Spin conditions in density-matrix bounds: LiSiH₂, (3e, 6o)

The model geometry is planar C2v, with these bond lengths in Å: Li–Si 2.38; each Si–H 1.51. Angle: H1–Si–H2 102°. H is the Coulomb Hamiltonian of 3 electrons in the 6 natural orbitals of a ²B₁ CASSCF/cc-pVDZ solution, with 8 inner orbitals (5 a₁, 1 b₁, 2 b₂) kept full. This finite model is defined by its integrals in double precision, and its lower bounds say nothing about the continuum.

Orbitals (C2v labels; main atomic weights; outer means beyond the valence shells):
1 (a₁): σ(Li–Si); Si 3p 42%, Si 3s 39%
2 (b₁): Si 3pπ
3 (b₂): σ*(Si–H); Si 3p 42%, H 1s 22%, non-valence 31%
4 (a₁): outer Si d
5 (a₁): σ*(Li–Si); Li 2s 42%, Li 2p 13%, non-valence 33%
6 (b₁): outer

The determinant Φ with occupations |210000⟩ and unpaired spins up lies at −297.4969 hartree. E is H's lowest doublet eigenvalue, in millihartree (mEh) from there, and −E will be called the correlation energy. How much does each way of imposing the spin tighten the lower bound, and can the bounds order the doublet and the quartet of this H?

Energy bounds are rounded outwards (lower ones down, upper ones up). The gaps and percentages that follow come from the printed numbers, and are rounded up where marked ≤.

⟨H⟩ is linear in the one- and two-electron density matrices (the moments), so its minimum under conditions that every state obeys is a lower bound, here certified in interval arithmetic. The minimizing moments are called the optimum. With annihilators a, occupations n = a†a and their total N, ⟨B†B⟩ ≥ 0 for any linear combination B of monomials aa (D), a†a† (Q) or a†a (G). For aaa (T1) or a†aa (T2), the three-electron terms cancel in ⟨B†B + BB†⟩ ≥ 0. T2′ is ⟨B†B + CC†⟩ ≥ 0, where C is of type a†aa and B adds single annihilators to it.

Full CI (22 ²B₁ functions) gives a state Ψ with the leading weights |210000⟩ 0.967, |012000⟩ 0.0094, |110100⟩ 0.0086, |010020⟩ 0.0052, |100011⟩ 0.0027, |020001⟩ 0.0022 and occupations 1.947, 0.998, 0.019, 0.014, 0.013, 0.009. Ψ proves E ≤ −29.346 and is numerically exact, so a lower bound's gap to that is its own slack. The lowest quartet (⁴A₂, led by |111000⟩ 0.992, |101001⟩ 0.0036) is at most 236.025.

With only ⟨X(N − 3)⟩ = 0, for X = 1 or a†a, every spin is admitted. ⟨X(S_z − 1/2)⟩ = 0 admits every S ≥ 1/2. ⟨S²⟩ = 3/4 can also be put on spin-averaged moments. One can also fix ⟨S²⟩ together with any S_z of the doublet. In the top component, S_z = 1/2, which is Ψ's and has 2 ↑ and 1 ↓ electrons, ⟨S₋S₊⟩ = 3/4 − 1/2×3/2 = 0, so ⟨XS₊⟩ = 0 as well.

Lower bounds on E, with gaps over the correlation energy:
imposed | moments | DQG | DQG+T1 | DQG+T1+T2′ | seconds | ⟨S²⟩ at DQG
no spin | 135 | −31.89 (8.7%) | −31.61 (7.7%) | −29.366 (0.068%) | 0.1/0.2/0.6 | 0.75
S², averaged | 135 | −31.88 (8.6%) | −31.60 (7.7%) | −29.365 (0.065%) | 0.09/0.2/0.5 | 0.75
S_z = 1/2 alone | 314 | −29.494 (0.50%) | −29.442 (0.33%) | −29.347 (≤ 0.0035%) | 0.2/0.4/1.5 | 0.75
S², S_z = 1/2, S₊ | 314 | −29.491 (0.49%) | −29.435 (0.30%) | −29.347 (≤ 0.0035%) | 0.2/0.4/1.4 | 0.75

The top component closes 94% of the averaged DQG gap.

Even in the top component, the DQG optimum violates T1, for example on orbitals 1 [σ(Li–Si)], 2 [Si 3pπ], 4 [outer Si d], 5 [σ*(Li–Si)] and 6 [outer]. Take B₁ = a₆↓a₅↑a₄↑, B₂ = a₆↑a₅↓a₄↑, B₃ = a₂↑a₁↓a₁↑ and B₄ = a₄↑a₂↑a₁↓, with {B₁†, B₃} = {B₂†, B₃} = 0 (braces are anticommutators).
rounded mean of | Ψ | DQG
{B₁†, B₁} = n₄↑n₅↑n₆↓ + (1−n₄↑)(1−n₅↑)(1−n₆↓) = 1 − n₄↑ − n₅↑ − n₆↓ + n₄↑n₅↑ + n₄↑n₆↓ + n₅↑n₆↓ | 0.98173 | 0.98167
{B₂†, B₂} = n₄↑n₅↓n₆↑ + (1−n₄↑)(1−n₅↓)(1−n₆↑) | 0.97798 | 0.97794
{B₃†, B₃} = n₁↑n₁↓n₂↑ + (1−n₁↑)(1−n₁↓)(1−n₂↑) | 0.96700 | 0.96717
{B₄†, B₄} = n₁↓n₂↑n₄↑ + (1−n₁↓)(1−n₂↑)(1−n₄↑) | 0.00337 | 0.00334
{B₁†, B₂} = [n₄↑ + (1−n₄↑)]a†₅↑a†₆↓a₆↑a₅↓ = a†₅↑a†₆↓a₆↑a₅↓ | −0.00060 | −0.00066
{B₁†, B₄} = [n₄↑ + (1−n₄↑)]a†₅↑a†₆↓a₂↑a₁↓ = a†₅↑a†₆↓a₂↑a₁↓ | 0.01398 | 0.01503
{B₂†, B₄} = [n₄↑ + (1−n₄↑)]a†₅↓a†₆↑a₂↑a₁↓ = a†₅↓a†₆↑a₂↑a₁↓ | −0.04096 | −0.04195
{B₃†, B₄} = [n₁↓n₂↑ − (1−n₁↓)(1−n₂↑)]a†₁↑a₄↑ = −(1 − n₁↓ − n₂↑)a†₁↑a₄↑ | −0.03694 | −0.03704
For B = B₁ − 2B₂ − 2B₃ − 48B₄, the last column gives ⟨B†B + BB†⟩ = 0.98167 + 4×0.97794 + 4×0.96717 + 2304×0.00334 + 4×0.00066 − 96×0.01503 − 192×0.04195 − 192×0.03704 = −0.14885, against 0.22965 in Ψ. Alone, this 4×4 block gives E ≥ −29.489, closing 1.4% of the gap.

There too, the DQG optimum violates T2, for example on orbitals 1 [σ(Li–Si)], 2 [Si 3pπ] and 4 [outer Si d]. Take B₁ = a†₄↓a₂↑a₁↑ and B₂ = a†₄↓a₄↑a₂↑.
rounded mean of | Ψ | DQG
{B₁†, B₁} = n₁↑n₂↑(1−n₄↓) + (1−n₁↑)(1−n₂↑)n₄↓ = n₄↓ + n₁↑n₂↑ − n₁↑n₄↓ − n₂↑n₄↓ | 0.96697 | 0.96716
{B₂†, B₂} = n₂↑n₄↑(1−n₄↓) + (1−n₂↑)(1−n₄↑)n₄↓ | 0.00143 | 0.00118
{B₁†, B₂} = −[n₂↑(1−n₄↓) − (1−n₂↑)n₄↓]a†₁↑a₄↑ = −(n₂↑ − n₄↓)a†₁↑a₄↑ | 0.03718 | 0.03723
In the last column the cross term's size exceeds the Cauchy–Schwarz limit √(0.96716×0.00118) = 0.03378. For B = B₁ − 21B₂, ⟨B†B + BB†⟩ = 0.96716 + 441×0.00118 − 42×0.03723 = −0.07612, against 0.03604 in Ψ. Alone, this 2×2 block gives E ≥ −29.467, closing 17% of the gap.

With averaged moments, the DQG optimum violates T2, for example on orbitals 1 [σ(Li–Si)], 2 [Si 3pπ] and 4 [outer Si d]. Take B₁ = a†₄↑a₂↑a₁↑ and B₂ = a†₁↓a₂↓a₁↑.
rounded mean of | averaged Ψ | DQG
{B₁†, B₁} = n₁↑n₂↑(1−n₄↑) + (1−n₁↑)(1−n₂↑)n₄↑ = n₄↑ + n₁↑n₂↑ − n₁↑n₄↑ − n₂↑n₄↑ | 0.4863 | 0.4889
{B₂†, B₂} = n₁↑(1−n₁↓)n₂↓ + (1−n₁↑)n₁↓(1−n₂↓) | 0.0093 | 0.0017
{B₁†, B₂} = [n₁↑ + (1−n₁↑)]a†₁↓a†₂↑a₄↑a₂↓ = a†₁↓a†₂↑a₄↑a₂↓ | 0.0388 | 0.0411
In the last column the cross term's size exceeds the Cauchy–Schwarz limit √(0.4889×0.0017) = 0.0288. For B = B₁ − 9B₂, ⟨B†B + BB†⟩ = 0.4889 + 81×0.0017 − 18×0.0411 = −0.1132, against 0.5412 in the averaged Ψ.

The quartet is bounded with averaged moments and ⟨S²⟩ = 15/4. With the top component's bounds and the two trial energies, that encloses its height above the doublet.
conditions | quartet ≥ | at least | at most
DQG | 236.024 | 236.024 − (−29.346) = 265.370 | 236.025 − (−29.491) = 265.516
DQG+T1 | 236.024 | 236.024 − (−29.346) = 265.370 | 236.025 − (−29.435) = 265.460
DQG+T1+T2′ | 236.024 | 236.024 − (−29.346) = 265.370 | 236.025 − (−29.347) = 265.372
DQG proves that the doublet is the lower of the two in these orbitals, and the last rung pins the splitting to a width of 0.002, or 0.00075% of the trial energies' difference.